Bose–Hubbard model on the checkerboard lattice at fixed chemical potential: moment bootstrap

Each site of the infinite checkerboard lattice (a square lattice with both diagonals in every second square) holds any number of bosons, n = b†b. A site has 4 square bonds and 2 diagonal bonds.
H = −Σ_square (b_i†b_j + h.c.) − Σ_diagonal (b_i†b_j + h.c.) + 10 Σ n_i(n_i − 1) − 14 Σ n_i.
Bound e, the lowest energy per site over all particle numbers.

Bounds and proved ranges are rounded outwards (lower ends down, upper ends up). Gaps come from the rounded bounds.

For a first lower bound, dropping (b_i − b_j)†(b_i − b_j) ≥ 0 from every bond leaves 10n(n − 1) − 20n on each site. For n = 0, 1, 2, … this convex function starts 0, −20, −20, 0, so e ≥ −20.

Trial states give the upper bounds −16.05 from a mean-field product with ⟨n⟩ = 1.33 and |⟨b⟩| = 0.95; −16.14 from a product of clusters of 4 sites.

The bootstrap works with the moments of a large periodic lattice's ground state, which stays a ground state when averaged over the space group, complex conjugation and the global phase. Let 1 be a neighbour of site 0 across a square bond and 2 be a neighbour across a diagonal bond, and average over the choices. Then
e = −14⟨n⟩ + 10⟨b†²b²⟩ − 4⟨b₀†b₁⟩ − 2⟨b₀†b₂⟩.
Minimizing this under constraints that the ground state obeys gives a lower bound. For any operators O, the matrix ⟨O†O′⟩ is positive (positivity), and ⟨[H, O]⟩ = 0 (stationarity). As no O can lower the energy, the matrix G(O, O′) = ½⟨O†[H, O′] + O′†[H, O]⟩ is positive too (stability). For example,
G(b, b) = 14⟨n⟩ − 20⟨b†²b²⟩ + 4⟨b₀†b₁⟩ + 2⟨b₀†b₂⟩
G(b†, b†) = −14 + 26⟨n⟩ + 20⟨b†²b²⟩ − 4⟨b₀†b₁⟩ − 2⟨b₀†b₂⟩
G(n, n) = 4⟨b₀†b₁⟩ + 2⟨b₀†b₂⟩
G(b², b²) = 8⟨b†²b²⟩ − 40⟨b†³b³⟩ + 8⟨b₀†²b₀b₁⟩ + 4⟨b₀†²b₀b₂⟩
G(b†b², b†b²) = −6⟨b†²b²⟩ − 46⟨b†³b³⟩ − 20⟨b†⁴b⁴⟩ + 8⟨b₀†²b₀b₁⟩ + 4⟨b₀†²b₀b₂⟩ + 4⟨b₀†³b₀²b₁⟩ + 2⟨b₀†³b₀²b₂⟩
G(b†², b†²) = −16 + 208⟨n⟩ + 232⟨b†²b²⟩ + 40⟨b†³b³⟩ − 16⟨b₀†b₁⟩ − 8⟨b₀†b₂⟩ − 8⟨b₀†²b₀b₁⟩ − 4⟨b₀†²b₀b₂⟩
G(b, b†b²) = −6⟨b†²b²⟩ − 20⟨b†³b³⟩ + 4⟨b₀†²b₀b₁⟩ + 2⟨b₀†²b₀b₂⟩

The first rung is positivity for the operators 1, b₀², b₀³, and b, b† and n on site 0 and its 6 neighbours. Later rungs add stationarity and stability, which grow with the moments in use, and these groups of operators with their adjoints (not counting any that the first rung has):
hops (12 operators): b_i†b_j, n_j on bonds at site 0
far (32 operators): b within two steps
cubics (62 operators): b_i, n_i b_i, n_i b_j, b_i†b_j² on the hops' bonds
pairs (25 operators): b_i², b_i b_j there
quartics (37 operators): b_i†²b_i², b_i†²b_i b_j, n_i n_j there
integers: ⟨O†(n₀ − m)(n₀ − m − 1)O′⟩ is positive, for m = 0…3 and O of degree 2 or less
Each dual certificate is checked in interval arithmetic. Its residual is controlled by a priori bounds ⟨b†ᵏbᵏ⟩ ≤ 2.0, 2.0, 1.3, 0.77, … for k = 1, 2, …, which follow from G(bᵏ, bᵏ) ≥ 0.

Each row keeps the earlier constraints. Where there was a choice, the first column shows the gap that each candidate would leave, and the best was taken. Gaps to −16.14 are relative to the size of the best trial state's hopping energy, which is 5.43.
gap if added | added | moments | largest matrix | e ≥ | gap | seconds (other candidates excluded)
– | first rung | 15 | 8 | −22.51 | 117% | 0.03
– | stationarity and stability | 28 | 8 | −22.51 | 117% | 0.02
hops 24%, far 117%, cubics 31%, pairs 117%, quartics 66%, integers 71% | hops | 165 | 20 | −17.42 | 24% | 0.07
far 24%, cubics 18%, pairs 19%, quartics 11%, integers 24% | quartics | 434 | 57 | −16.76 | 11% | 0.4
far 11%, cubics 11%, pairs 11%, integers 11% | integers | 434 | 57 | −16.72 | 11% | 0.4
far 11%, cubics 9.8%, pairs 11% | cubics | 1124 | 57 | −16.67 | 9.8% | 4
far 8.1%, pairs 9.8% | far | 1562 | 57 | −16.58 | 8.1% | 9
– | pairs | 1562 | 57 | −16.58 | 8.1% | 10
The last rung has 159 stationarity equations. Its gap is 21% without stability, 18%* without quartics, 12% without hops, 11% without cubics, 9.8% without far, 8.8% without integers and still 8.1% without pairs or without stationarity. An asterisk means that the solver stalled short of the optimum, and the entry is the best that was certified with those constraints or some of them.

Some optimal moments of the first and last rungs follow. They are uncertified, and quantities at an optimum use their unrounded values. Extremizing a moment on the last rung, with the energy held below the best trial state's, proves a range for it. A dash marks a first-rung moment that isn't in e, or a range that wasn't calculated.
moment | first rung | last rung | proved range
⟨n⟩ | 1.50 | 1.34 | 1.20 to 1.47
⟨b†²b²⟩ | 0.75 | 0.79 | 0.49 to 1.04
⟨b₀†b₁⟩ | 1.50 | 0.94 | 0.67 to 1.08
⟨b₀†b₂⟩ | 1.500 | 0.942 | –
⟨n₀n₁⟩ | – | 1.750 | –
⟨b†³b³⟩ | – | 0.115 | –
At the last optimum, G(b, b†b²)² ≤ G(b, b) G(b†b², b†b²) reads 1.51² ≤ 8.70 × 2.12. The density is strictly between 1 and 2, which excludes a Mott insulator of integer filling. In all, −16.58 ≤ e ≤ −16.14. Fitted to the last rung's moments, the operator A ≈ b₀ + 1.81n₀b₀ − 0.39 Σ_square b_j − 0.4 Σ_diagonal b_j + 0.11n₀ Σ_square b_j + 0.11n₀ Σ_diagonal b_j − 0.2 Σ_square n_j b_j − 0.21 Σ_diagonal n_j b_j has ⟨A†A⟩ = 0.0016 before rounding, against 1.3 for its first term alone, so its square is a nearly tight constraint.

With stationarity, stability, hops, quartics and integers added, at other chemical potentials:
coefficient of Σ n | e ≥ | trial state's e | ⟨n⟩
−4 | −5.68 | −5.18 | 0.69 to 1.05
−9 | −10.69 | −10.12 | 0.90 to 1.26
−19 | −24.23 | −23.52 | 1.37 to 1.83
−24 | −33.12 | −32.27 | 1.63 to 2.08